Low levels of a power-law potential, bounded by tangent power laws

In the continuum in three dimensions, H = −∇² + V(r) (ħ = 1, mass ½), with V(r) = r^(5/2). A level (n,ℓ) has n radial nodes and angular momentum ℓ. Bound (0,0), (0,1), (0,2), (1,1), (2,0), (1,2), (2,1), (1,3) and (3,0), with errors relative to each level's kinetic energy.

Bounds are rounded outwards (lower ones down, upper ones up). Errors and gaps come from the printed numbers.

Here V′ = 2.5r^(3/2) is positive, and V″ = 3.75√r. If V is a convex function of h(r), each tangent c + a h lies below V and bounds every level from below, by min–max. Concavity gives upper bounds. Any contact radius t is valid. The tables round the best t, and give the tangent's a and c, the level in the potential a h, and the bound that results. Errors are measured from the middle of the node count's intervals, in the last table.

For h = r², rV″ − V′ = 1.25r^(3/2) is positive, so V is convex in h. Then a = 1.25√t and c = −0.25t^(5/2). The oscillator gives E ≥ c + M√a, with M = 4n + 2ℓ + 3. This is best where t³V′ = 2.5t^(9/2) equals 0.5M².
level | M | t | a | c | level of a h | lower | error
(0,0) | 3 | 1.14 | 1.335 | −0.347 | 3.466 | 3.11 | 7.4%
(0,1) | 5 | 1.43 | 1.4948 | −0.611 | 6.113 | 5.50 | 4.4%
(0,2) | 7 | 1.66 | 1.6105 | −0.888 | 8.883 | 7.99 | 3.4%
(1,1) | 9 | 1.86 | 1.7048 | −1.180 | 11.751 | 10.57 | 6.0%
(2,0) | 11 | 2 | 1.7678 | −1.414 | 14.625 | 13.21 | 6.9%
(1,2) | 11 | 2 | 1.7678 | −1.414 | 14.625 | 13.21 | 5.3%
(2,1) | 13 | 2.2 | 1.8540 | −1.795 | 17.701 | 15.90 | 6.5%
(1,3) | 13 | 2.2 | 1.8540 | −1.795 | 17.701 | 15.90 | 4.7%
(3,0) | 15 | 2.3 | 1.8957 | −2.006 | 20.653 | 18.64 | 6.9%

For h = r³, rV″ − 2V′ = −1.25r^(3/2) is negative, so V is concave in h. Then a = 5/(6√t) and c = t^(5/2)/6. By scaling, E ≤ c + ε a^(2/5), where ε is a node-count bound for −∇² + r³.
level | ε | t | a | c | level of a h | upper | error
(0,0) | 3.4506 | 1.17 | 0.7704 | 0.247 | 3.109 | 3.36 | 6.5%
(0,1) | 6.1919 | 1.46 | 0.6897 | 0.429 | 5.337 | 5.77 | 4.2%
(0,2) | 9.1491 | 1.68 | 0.6429 | 0.610 | 7.667 | 8.28 | 3.1%
(1,1) | 12.759 | 1.9 | 0.60456 | 0.829 | 10.433 | 11.27 | 5.5%
(2,0) | 16.37 | 2.1 | 0.57505 | 1.065 | 13.120 | 14.19 | 6.0%
(1,2) | 16.098 | 2.1 | 0.57505 | 1.065 | 12.902 | 13.97 | 4.8%
(2,1) | 19.918 | 2.2 | 0.56183 | 1.196 | 15.816 | 17.02 | 5.7%
(1,3) | 19.536 | 2.2 | 0.56183 | 1.196 | 15.512 | 16.71 | 4.2%
(3,0) | 23.746 | 2.4 | 0.53791 | 1.487 | 18.530 | 20.02 | 5.9%

A validated node count gives the true levels. They are shown with the gap between the best bounds above and the uncertified kinetic energy and mean radius:
level | E between | envelope gap | ⟨T⟩ | ⟨r⟩
(0,0) | 3.242 and 3.243 | 14% | 1.80 | 1.03
(0,1) | 5.638 and 5.639 | 8.6% | 3.13 | 1.35
(0,2) | 8.141 and 8.142 | 6.4% | 4.52 | 1.59
(1,1) | 10.937 and 10.938 | 12% | 6.08 | 1.68
(2,0) | 13.734 and 13.735 | 13% | 7.63 | 1.79
(1,2) | 13.609 and 13.610 | 10% | 7.56 | 1.87
(2,1) | 16.496 and 16.497 | 12% | 9.16 | 1.95
(1,3) | 16.327 and 16.328 | 8.9% | 9.07 | 2.04
(3,0) | 19.383 and 19.384 | 13% | 10.8 | 2.05

Of the eight steps between these levels in order of energy, the envelopes prove (0,0) < (0,1), (0,1) < (0,2), (0,2) < (1,1), (1,1) < (1,2), (2,0) < (1,3) and (2,1) < (3,0). Convexity in r² itself (Baumgartner–Grosse–Martin) puts (2,0) above (1,2) and (2,1) above (1,3), in fact by 0.13 and 0.17.